Which parts of the repulsion open the window

Example 1: ZnSH⁻ with its S–H bond stretched to 1.55 Å (singlet), in the valence orbitals of 6-31G

ZnSH⁻, with its S–H bond stretched from 1.34 to 1.55 Å. Its nuclei are fixed at these points, in Å:
Zn 0.001 0.82 0
S −0.091 −1.428 0
H 1.424 −1.759 0
We keep 20 electrons in 14 localized RHF/6-31G valence orbitals, freeze 28 core electrons and leave out everything beyond the span of the intrinsic atomic orbitals (built on a minimal ANO-RCC basis, with the valence p shell on Zn). Filled in Hartree–Fock: 1 = d(Zn), 2 = dxz(Zn), 3 = dxy(Zn), 4 = dyz(Zn), 5 = d′(Zn), 6 = s(Zn), 7 = σ(Zn–S), 8 = sp(S), 9 = pz(S), 10 = σ(S–H). Empty: 11 = p(Zn), 12 = pz(Zn), 13 = σ*(Zn–S), 14 = σ*(S–H).

H is the Hamiltonian in these orbitals, defined by its integrals rounded to doubles, and E₀ is its lowest singlet energy, in this finite basis and not the continuum. Energies are in millihartree, measured from the Hartree–Fock energy, rounded to −2175.56219 hartree. Hartree–Fock means the solution that our iterations reach, which need not be the lowest. Bounds are proved, rounding errors included, and other numbers are only computed. The bounds are rounded outwards, and the windows between them come from the printed numbers. A solve can stop short of its optimum, usually by under 0.1 millihartree, so two solves of the same program can differ slightly.

A lower bound L comes from a semidefinite program that writes H − L as a sum of squares, plus terms that vanish at this electron number and spin. The P, Q and G conditions supply the squares O†O in which O is a sum of terms a_p a_q (P), of terms a†_p a†_q (Q), or of terms a†_p a_q and a constant (G). The T2′ condition supplies (C + u)†(C + u) + (C + v)(C + v)†, whose three-body parts cancel. Here C is a sum of cubic terms a†_p a_q a_r, and u and v are sums of single annihilators. The T1 condition supplies C†C + CC† with C a sum of terms a_p a_q a_r. For a singlet, T1 and T2′ each split by the spin of C, into a doublet and a quartet part. The quartet part of T2′ has no u or v, so it is plain T2. The dual program minimizes the energy over one- and two-electron density matrices that give the vanishing terms a zero mean and no allowed square a negative one. No real state need have these relaxed density matrices. A square's mean is a quadratic form in its coefficients, so each condition says that this form's matrix has no negative eigenvalue. To write it, we normal-order the terms with respect to Hartree–Fock, and count distinct products of spin-orbital operators as orthonormal.

In the tables of lower bounds, each row adds its own conditions to P, Q and G. T2′ there means its doublet part. Some rows restrict the index triples pqr of C, but not u and v. Occupied means filled in Hartree–Fock. Before the bound comes the lowest eigenvalue of the added matrix at the relaxed density matrices of P, Q and G (in the last row, of T1 and the T2 quartet at those of T2′), in thousandths. A negative eigenvalue is a violation, and any above −0.05 is shown as 0. Upper bounds come from selected-CI trial states of up to about a million determinants. For each state we try two or more choices of orbitals and starting point, suggested by a rough solve with the whole T2′ doublet, and keep the most promising. The number in brackets after each upper bound is the state's second-order perturbation correction, which estimates how far the bound is from the truth, unless the search has missed a lower state. Where a second-order correction has too many terms to sum, we estimate it from a random sample of them.

Write H as its Hartree–Fock energy plus F + V, where F is the Fock operator and V the repulsion, both normal-ordered with respect to Hartree–Fock. Without V the lower bound would be exact: the orbital energies have a gap of 315, and for any chemical potential μ in that gap, F − μ(N̂ − N) is a sum of squares, where N̂ counts the electrons and N is their number. To see what makes it inexact we now alter H, and let E₀ be the lowest singlet energy of each altered Hamiltonian.

First we raise the energy of every empty orbital in F by δ, which weakens the correlation. Let E₂ be the second-order (MP2) energy. From the second table on, the exponent is the power of E₂ that the window follows since the table before, wherever both windows exceed 0.02.

At δ = 1500, E₂ = −10.5 and E₀ ≤ −11.582 (0.00).
conditions | T2′ triples | lowest eigenvalue | E₀ ≥ | window
P, Q and G alone | 0 | – | −12.989 | 1.407
T2 quartet | – | −0.2 | −12.083 | 0.501
T2′ with at least two indices occupied | 2200 | −0.5 | −11.637 | 0.055
T2′ in full | 2744 | −0.7 | −11.587 | 0.005
T2′, T1 and the T2 quartet | – | 0 | −11.587 | 0.005

At δ = 600, E₂ = −18.0 and E₀ ≤ −21.545 (0.00).
conditions | T2′ triples | lowest eigenvalue | E₀ ≥ | window | exponent
P, Q and G alone | 0 | – | −24.218 | 2.673 | 1.2
T2 quartet | – | −0.8 | −22.610 | 1.065 | 1.4
T2′ with at least two indices occupied | 2200 | −1.8 | −21.791 | 0.246 | 2.8
T2′ in full | 2744 | −2.6 | −21.565 | 0.020 | –
T2′, T1 and the T2 quartet | – | 0 | −21.565 | 0.020 | –

At δ = 150, E₂ = −28.6 and E₀ ≤ −39.142 (0.00).
conditions | T2′ triples | lowest eigenvalue | E₀ ≥ | window | exponent
P, Q and G alone | 0 | – | −44.377 | 5.235 | 1.5
T2 quartet | – | −2.9 | −41.639 | 2.497 | 1.8
T2′ with at least two indices occupied | 2200 | −6.6 | −40.314 | 1.172 | 3.4
T2′ in full | 2744 | −9.8 | −39.241 | 0.099 | –
T2′, T1 and the T2 quartet | – | 0 | −39.241 | 0.099 | –

At δ = 0, E₂ = −36.1 and E₀ ≤ −56.090 (0.00).
conditions | T2′ triples | lowest eigenvalue | E₀ ≥ | window | exponent
P, Q and G alone | 0 | – | −64.356 | 8.266 | 2.0
T2 quartet | – | −5.9 | −60.453 | 4.363 | 2.4
T2′ with at least two indices occupied | 2200 | −12.2 | −59.038 | 2.948 | 4.0
T2′ in full | 2744 | −23.4 | −56.367 | 0.277 | 4.4
T2′, T1 and the T2 quartet | – | 0 | −56.367 | 0.277 | 4.4

At δ = −60, E₂ = −40.6 and E₀ ≤ −69.913 (0.00).
conditions | T2′ triples | lowest eigenvalue | E₀ ≥ | window | exponent
P, Q and G alone | 0 | – | −81.265 | 11.352 | 2.7
T2 quartet | – | −10.0 | −76.010 | 6.097 | 2.8
T2′ with at least two indices occupied | 2200 | −17.5 | −74.992 | 5.079 | 4.6
T2′ in full | 2744 | −39.5 | −70.454 | 0.541 | 5.7
T2′, T1 and the T2 quartet | – | −0.2 | −70.453 | 0.540 | 5.7

Now we go back to the true F and V, but keep only some classes of V's terms. The class (pq|rs) holds the terms that move one electron from q to p and another from s to r, and their adjoints, where f is a filled orbital and e an empty one.
- (fe|fe): double excitations.
- (fe|ef): exchange between a hole and a particle.
- (ff|ee): attraction between a hole and a particle.
- (ff|ff): scattering of two holes.
- (ee|ee): scattering of two particles.
- (ff|fe): a hole making a particle–hole pair.
- (ee|fe): a particle making a particle–hole pair.
We start from all of them. Each round tries removing each class but the double excitations, and keeps the removal that leaves the narrowest T2′ window. We never keep the attraction without both kinds of scattering, which balance it. Before each result we give the first-order change in energy, from the previous trial state. The count of electrons is for the new trial state.

Round 1.
removed | first-order change | electrons in empty orbitals | E₀ ≤ | with P, Q and G, ≥ | window | lowest T2′ eigenvalue | with T2′, ≥ | window
(fe|ef) | −17.3 | 0.374 | −82.76 (0.00) | −103.40 | 20.64 | −68.7 | −83.58 | 0.82
(ff|ee) | 116.4 | 0.018 | −19.49 (0.00) | −19.77 | 0.28 | −0.4 | −19.55 | 0.06
(ff|ff) and (ff|ee) | 83.6 | 0.028 | −23.98 (0.00) | −24.98 | 1.00 | −1.0 | −24.05 | 0.07
(ee|ee) and (ff|ee) | 84.5 | 0.027 | −23.39 (0.00) | −24.10 | 0.71 | −0.8 | −23.45 | 0.06
(ff|fe) | 2.3 | 0.177 | −56.33 (0.00) | −67.99 | 11.66 | −30.8 | −56.72 | 0.39
(ee|fe) | 1.0 | 0.181 | −56.87 (0.00) | −70.23 | 13.36 | −41.3 | −57.32 | 0.45
We remove (ff|ee).

Round 2.
removed | first-order change | electrons in empty orbitals | E₀ ≤ | with P, Q and G, ≥ | window | lowest T2′ eigenvalue | with T2′, ≥ | window
(fe|ef) | −2.1 | 0.023 | −21.98 (0.00) | −22.34 | 0.36 | −0.4 | −22.06 | 0.08
(ff|ff) | −3.6 | 0.028 | −23.98 (0.00) | −24.98 | 1.00 | −1.0 | −24.05 | 0.07
(ee|ee) | −3.2 | 0.027 | −23.39 (0.00) | −24.10 | 0.71 | −0.8 | −23.45 | 0.06
(ff|fe) | 0.2 | 0.018 | −19.42 (0.00) | −19.75 | 0.33 | −0.5 | −19.47 | 0.05
(ee|fe) | 0.1 | 0.018 | −19.50 (0.00) | −19.85 | 0.35 | −0.5 | −19.56 | 0.06
We remove (ff|fe).

Round 3.
removed | first-order change | electrons in empty orbitals | E₀ ≤ | with P, Q and G, ≥ | window | lowest T2′ eigenvalue | with T2′, ≥ | window
(fe|ef) | −2.1 | 0.023 | −21.87 (0.00) | −22.30 | 0.43 | −0.6 | −21.94 | 0.07
(ff|ff) | −3.6 | 0.027 | −23.87 (0.00) | −24.96 | 1.09 | −1.2 | −23.93 | 0.06
(ee|ee) | −3.2 | 0.027 | −23.31 (0.00) | −24.15 | 0.84 | −1.0 | −23.37 | 0.06
(ee|fe) | 0.2 | 0.018 | −19.35 (0.00) | −19.60 | 0.25 | −0.4 | −19.39 | 0.04
We remove (ee|fe).

Round 4.
removed | first-order change | electrons in empty orbitals | E₀ ≤ | with P, Q and G, ≥ | window | lowest T2′ eigenvalue | with T2′, ≥ | window
(fe|ef) | −2.1 | 0.022 | −21.77 (0.00) | −22.08 | 0.31 | −0.5 | −21.82 | 0.05
(ff|ff) | −3.5 | 0.027 | −23.74 (0.00) | −24.67 | 0.93 | −1.0 | −23.79 | 0.05
(ee|ee) | −3.2 | 0.026 | −23.19 (0.00) | −23.85 | 0.66 | −0.7 | −23.23 | 0.04
We remove (ee|ee).

Last, we sort V's terms by how local they are. Put each empty orbital with the filled orbital that it has the largest exchange integral with. That gives the domains {1}, {2}, {3}, {4}, {5}, {6, 11, 12}, {7, 13}, {8}, {9} and {10, 14}, each with one pair of electrons. We keep all of F. The only terms that the last row lacks are those that transfer two electrons between domains.
terms kept | first-order change | electrons in empty orbitals | E₀ ≤ | with P, Q and G, ≥ | window | lowest T2′ eigenvalue | with T2′, ≥ | window
all four indices in one domain | – | 0.149 | −41.15 (0.00) | −41.22 | 0.07 | −1.0 | −41.17 | 0.02
also those that leave each electron in its own domain | −0.5 | 0.163 | −43.70 (0.00) | −44.48 | 0.78 | −8.5 | −43.73 | 0.03
also those that swap electrons between two domains | 0.6 | 0.161 | −43.49 (0.00) | −44.52 | 1.03 | −6.9 | −43.51 | 0.02
also those that transfer one electron in all | 0.5 | 0.165 | −50.04 (0.00) | −54.86 | 4.82 | −15.8 | −50.21 | 0.17

Example 2: hydrogen sulfide, in 6-31G*

The definitions and methods carry over from above, with every symbol now referring to this example.

Hydrogen sulfide (H₂S, SMILES S). Its nuclei are fixed at these points, in Å:
S 0 0 0.102
H2 0 −0.957 −0.817
H3 0 0.957 −0.817
We keep 8 electrons in 17 localized RHF/6-31G* orbitals, and freeze 10 core electrons. Filled in Hartree–Fock: 1 = sp(S), 2 = px(S), 3 = σ(S–H2), 4 = σ(S–H3). Empty: 5 = σ*(S–H2), 6 = σ*(S–H3). Outer (empty, and beyond the valence shells): 7–15 = s, px, py, pz, dxy, dyz, dz², dxz, dx²−y² on S; 16 = s on H2; 17 = s on H3.

Energies are in millihartree, measured from the Hartree–Fock energy, rounded to −398.66562 hartree.

In the tables of lower bounds, each row adds its own conditions to P, Q and G. Occupied means filled in Hartree–Fock, and outer orbitals are the empty ones beyond the valence shells. Before the bound comes the lowest eigenvalue of the added matrix at the relaxed density matrices of P, Q and G, in thousandths.

Write H as its Hartree–Fock energy plus F + V, where F is the Fock operator and V the repulsion, both normal-ordered with respect to Hartree–Fock. Without V the lower bound would be exact: the orbital energies have a gap of 554, and for any chemical potential μ in that gap, F − μ(N̂ − N) is a sum of squares, where N̂ counts the electrons and N is their number.

First we raise the energy of every empty orbital in F by δ, which weakens the correlation.

At δ = 3000, E₂ = −35.9 and E₀ ≤ −37.666 (0.00).
conditions | T2′ triples | lowest eigenvalue | E₀ ≥ | window
P, Q and G alone | 0 | – | −46.206 | 8.540
T2 quartet | – | −0.4 | −40.845 | 3.179
T2′ with p occupied | 1156 | −1.4 | −38.602 | 0.936
T2′ in full | 4913 | −1.5 | −37.679 | 0.013

At δ = 800, E₂ = −73.1 and E₀ ≤ −81.220 (0.00).
conditions | T2′ triples | lowest eigenvalue | E₀ ≥ | window | exponent
P, Q and G alone | 0 | – | −100.284 | 19.064 | 1.1
T2 quartet | – | −2.0 | −89.666 | 8.446 | 1.4
T2′ with p occupied | 1156 | −6.7 | −86.328 | 5.108 | 2.4
T2′ in full | 4913 | −7.3 | −81.341 | 0.121 | –

At δ = 150, E₂ = −106.7 and E₀ ≤ −125.856 (0.00).
conditions | T2′ triples | lowest eigenvalue | E₀ ≥ | window | exponent
P, Q and G alone | 0 | – | −157.187 | 31.331 | 1.3
T2 quartet | – | −5.3 | −142.524 | 16.668 | 1.8
T2′ with p occupied | 1156 | −16.1 | −139.325 | 13.469 | 2.6
T2′ in full | 4913 | −17.6 | −126.364 | 0.508 | 3.8

At δ = 0, E₂ = −119.8 and E₀ ≤ −145.252 (0.00).
conditions | T2′ triples | lowest eigenvalue | E₀ ≥ | window | exponent
P, Q and G alone | 0 | – | −182.744 | 37.492 | 1.6
T2 quartet | – | −7.6 | −166.780 | 21.528 | 2.2
T2′ with p occupied | 1156 | −21.4 | −163.893 | 18.641 | 2.8
T2′ in full | 4913 | −23.6 | −146.099 | 0.847 | 4.4

At δ = −100, E₂ = −130.6 and E₀ ≤ −162.692 (0.00).
conditions | T2′ triples | lowest eigenvalue | E₀ ≥ | window | exponent
P, Q and G alone | 0 | – | −206.617 | 43.925 | 1.8
T2 quartet | – | −11.0 | −189.559 | 26.867 | 2.6
T2′ with p occupied | 1156 | −27.2 | −187.023 | 24.331 | 3.1
T2′ in full | 4913 | −30.5 | −164.007 | 1.315 | 5.1

Now we go back to the true F and V, but keep only some classes of V's terms.
We start from the double excitations alone. Each round tries adding each other class, and keeps the addition that leaves the narrowest T2′ window.

Round 1.
added | first-order change | electrons in empty orbitals | E₀ ≤ | with P, Q and G, ≥ | window | lowest T2′ eigenvalue | with T2′, ≥ | window
nothing, so (fe|fe) alone | – | 0.094 | −117.83 (0.00) | −143.65 | 25.82 | −12.8 | −117.84 | 0.01
(fe|ef) | 27.9 | 0.062 | −96.14 (0.00) | −115.35 | 19.21 | −8.9 | −96.22 | 0.08
(ff|ee), (ff|ff) and (ee|ee) | −45.6 | 0.273 | −196.54 (0.00) | −258.24 | 61.70 | −42.2 | −198.02 | 1.48
(ff|ff) | 24.3 | 0.064 | −98.31 (0.00) | −107.24 | 8.93 | −3.4 | −98.71 | 0.40
(ee|ee) | 28.2 | 0.061 | −95.66 (0.00) | −103.61 | 7.95 | −3.3 | −96.02 | 0.36
(ff|fe) | 0.0 | 0.104 | −121.99 (0.00) | −152.91 | 30.92 | −14.4 | −122.28 | 0.29
(ee|fe) | 0.0 | 0.108 | −124.27 (0.00) | −156.09 | 31.82 | −14.9 | −124.66 | 0.39
We add (fe|ef).

Round 2.
added | first-order change | electrons in empty orbitals | E₀ ≤ | with P, Q and G, ≥ | window | lowest T2′ eigenvalue | with T2′, ≥ | window
(ff|ee), (ff|ff) and (ee|ee) | −29.9 | 0.141 | −141.61 (0.00) | −177.81 | 36.20 | −22.8 | −142.32 | 0.71
(ff|ff) | 16.6 | 0.045 | −82.42 (0.00) | −89.61 | 7.19 | −2.7 | −82.64 | 0.22
(ee|ee) | 19.3 | 0.043 | −80.44 (0.00) | −86.84 | 6.40 | −2.6 | −80.65 | 0.21
(ff|fe) | 0.0 | 0.066 | −98.28 (0.00) | −120.12 | 21.84 | −9.6 | −98.52 | 0.24
(ee|fe) | 0.0 | 0.068 | −99.45 (0.00) | −121.83 | 22.38 | −9.7 | −99.68 | 0.23
We add (ee|ee).

Last, we sort V's terms by how local they are. Put each empty orbital with the filled orbital that it has the largest exchange integral with. That gives the domains {1, 7, 10, 12, 13}, {2, 8, 11, 14, 15}, {3, 5, 9, 16} and {4, 6, 17}, each with one pair of electrons.
terms kept | first-order change | electrons in empty orbitals | E₀ ≤ | with P, Q and G, ≥ | window | lowest T2′ eigenvalue | with T2′, ≥ | window
all four indices in one domain | – | 0.060 | −49.13 (0.00) | −49.47 | 0.34 | −2.0 | −49.15 | 0.02
also those that leave each electron in its own domain | −0.3 | 0.079 | −69.58 (0.00) | −72.31 | 2.73 | −11.8 | −69.67 | 0.09
also those that swap electrons between two domains | 2.4 | 0.090 | −74.80 (0.00) | −84.84 | 10.04 | −6.0 | −74.95 | 0.15
also those that transfer one electron in all | 0.5 | 0.132 | −122.15 (0.00) | −157.80 | 35.65 | −21.3 | −122.92 | 0.77

Example 3: [F···H···SH]⁻ with H1 1.33 Å from F and 1.44 Å from S (singlet), in 6-31G

The definitions and methods carry over from above, with every symbol now referring to this example.

The reacting complex [F···H···SH]⁻, with H1 1.33 Å from F and 1.44 Å from S, in a straight line. Its nuclei are fixed at these points, in Å:
H1 0.038 −0.466 0
F 0.007 −1.796 0
S 0.072 0.973 0
H4 −1.252 1.059 0
We keep 16 electrons in 20 localized RHF/6-31G orbitals, and freeze 12 core electrons. Filled in Hartree–Fock: 1 = σ(H1–S), 2 = s(F), 3 = p(F), 4 = p′(F), 5 = pz(F), 6 = sp(S), 7 = pz(S), 8 = σ(S–H4). Empty: 9 = σ*(H1–S), 10 = σ*(S–H4). Outer (empty, and beyond the valence shells): 11 = s on H1; 12–15 = s, px, py, pz on F; 16–19 = s, px, py, pz on S; 20 = s on H4.

Energies are in millihartree, measured from the Hartree–Fock energy, rounded to −498.05397 hartree.

In the tables of lower bounds, each row adds its own conditions to P, Q and G. Occupied means filled in Hartree–Fock, and outer orbitals are the empty ones beyond the valence shells. Before the bound comes the lowest eigenvalue of the added matrix at the relaxed density matrices of P, Q and G (in the last row, of T1 and the T2 quartet at those of T2′), in thousandths.

Write H as its Hartree–Fock energy plus F + V, where F is the Fock operator and V the repulsion, both normal-ordered with respect to Hartree–Fock. Without V the lower bound would be exact: the orbital energies have a gap of 550, and for any chemical potential μ in that gap, F − μ(N̂ − N) is a sum of squares, where N̂ counts the electrons and N is their number.

First we replace V by λV, to see how fast each window opens. Second order (MP2) gives E₀ ≈ −187.7 λ². From the second table on, the exponent is the power of λ that the window follows since the table before, wherever both windows exceed 0.02.

At λ = 0.4, second order gives −30.0, and E₀ ≤ −30.552 (0.00).
conditions | T2′ triples | lowest eigenvalue | E₀ ≥ | window
P, Q and G alone | 0 | – | −34.563 | 4.011
T1 | – | −0.8 | −32.691 | 2.139
T2′ with at least one index occupied | 6272 | −2.1 | −30.586 | 0.034
T2′ in full | 8000 | −2.2 | −30.567 | 0.015
T2′, T1 and the T2 quartet | – | 0 | −30.566 | 0.014

At λ = 0.6, second order gives −67.6, and E₀ ≤ −69.747 (−0.01).
conditions | T2′ triples | lowest eigenvalue | E₀ ≥ | window | exponent
P, Q and G alone | 0 | – | −79.761 | 10.014 | 2.3
T1 | – | −2.0 | −75.089 | 5.342 | 2.3
T2′ with at least one index occupied | 6272 | −5.4 | −69.895 | 0.148 | 3.6
T2′ in full | 8000 | −5.5 | −69.822 | 0.075 | –
T2′, T1 and the T2 quartet | – | 0 | −69.822 | 0.075 | –

At λ = 0.8, second order gives −120.1, and E₀ ≤ −126.380 (−0.03).
conditions | T2′ triples | lowest eigenvalue | E₀ ≥ | window | exponent
P, Q and G alone | 0 | – | −146.552 | 20.172 | 2.4
T1 | – | −4.3 | −137.316 | 10.936 | 2.5
T2′ with at least one index occupied | 6272 | −10.8 | −126.913 | 0.533 | 4.5
T2′ in full | 8000 | −11.0 | −126.666 | 0.286 | 4.7
T2′, T1 and the T2 quartet | – | 0 | −126.665 | 0.285 | 4.6

At λ = 1, second order gives −187.7, and E₀ ≤ −202.324 (−0.12).
conditions | T2′ triples | lowest eigenvalue | E₀ ≥ | window | exponent
P, Q and G alone | 0 | – | −238.890 | 36.566 | 2.7
T1 | – | −7.9 | −222.736 | 20.412 | 2.8
T2′ with at least one index occupied | 6272 | −19.5 | −203.919 | 1.595 | 4.9
T2′ in full | 8000 | −20.0 | −203.207 | 0.883 | 5.1
T2′, T1 and the T2 quartet | – | 0 | −203.206 | 0.882 | 5.1

At λ = 1.4, second order gives −367.9, and E₀ ≤ −424.851 (−1.1).
conditions | T2′ triples | lowest eigenvalue | E₀ ≥ | window | exponent
P, Q and G alone | 0 | – | −533.803 | 108.952 | 3.2
T1 | – | −22.3 | −489.034 | 64.183 | 3.4
T2′ with at least one index occupied | 6272 | −56.9 | −437.407 | 12.556 | 6.1
T2′ in full | 8000 | −60.0 | −432.076 | 7.225 | 6.2
T2′, T1 and the T2 quartet | – | −1.2 | −431.446 | 6.595 | 6.0

Now we go back to the true F and V, but keep only some classes of V's terms.
We start from all of them. Each round tries removing each class but the double excitations, and keeps the removal that leaves the narrowest T2′ window.

Round 1.
removed | first-order change | electrons in empty orbitals | E₀ ≤ | with P, Q and G, ≥ | window | lowest T2′ eigenvalue | with T2′, ≥ | window
(fe|ef) | −76.3 | 0.438 | −345.44 (−0.88) | −423.01 | 77.57 | −49.4 | −349.01 | 3.57
(ff|ee) | 200.5 | 0.038 | −106.12 (0.00) | −108.79 | 2.67 | −0.8 | −106.52 | 0.40
(ff|ff) and (ff|ee) | 145.1 | 0.051 | −120.96 (−0.01) | −128.17 | 7.21 | −2.0 | −121.35 | 0.39
(ee|ee) and (ff|ee) | 153.0 | 0.048 | −118.54 (−0.01) | −124.83 | 6.29 | −1.7 | −118.93 | 0.39
(ff|fe) | 9.1 | 0.173 | −212.43 (−0.17) | −269.77 | 57.34 | −34.7 | −214.50 | 2.07
(ee|fe) | −1.6 | 0.188 | −218.78 (−0.21) | −285.42 | 66.64 | −42.5 | −221.86 | 3.08
We remove (ff|ff) and (ff|ee).

Round 2.
removed | first-order change | electrons in empty orbitals | E₀ ≤ | with P, Q and G, ≥ | window | lowest T2′ eigenvalue | with T2′, ≥ | window
(fe|ef) | −28.4 | 0.086 | −160.89 (−0.02) | −171.11 | 10.22 | −2.6 | −161.89 | 1.00
(ee|ee) | −14.6 | 0.069 | −138.25 (−0.02) | −159.16 | 20.91 | −8.7 | −138.48 | 0.23
(ff|fe) | 2.3 | 0.053 | −123.66 (−0.01) | −131.15 | 7.49 | −2.0 | −124.03 | 0.37
(ee|fe) | −0.7 | 0.055 | −125.28 (−0.01) | −133.90 | 8.62 | −2.2 | −125.68 | 0.40
We remove (ee|ee).

Last, we sort V's terms by how local they are. Put each empty orbital with the filled orbital that it has the largest exchange integral with. That gives the domains {1, 9, 11, 18}, {2, 12}, {3, 14}, {4, 13}, {5, 15}, {6, 17}, {7, 16, 19} and {8, 10, 20}, each with one pair of electrons.
terms kept | first-order change | electrons in empty orbitals | E₀ ≤ | with P, Q and G, ≥ | window | lowest T2′ eigenvalue | with T2′, ≥ | window
all four indices in one domain | – | 0.061 | −61.53 (0.00) | −61.79 | 0.26 | −1.6 | −61.55 | 0.02
also those that leave each electron in its own domain | −0.2 | 0.095 | −141.94 (0.00) | −145.22 | 3.28 | −10.5 | −142.07 | 0.13
also those that swap electrons between two domains | 12.6 | 0.102 | −138.62 (0.00) | −152.28 | 13.66 | −15.5 | −138.80 | 0.18
also those that transfer one electron in all | −0.5 | 0.137 | −183.56 (−0.06) | −216.43 | 32.87 | −19.6 | −184.33 | 0.77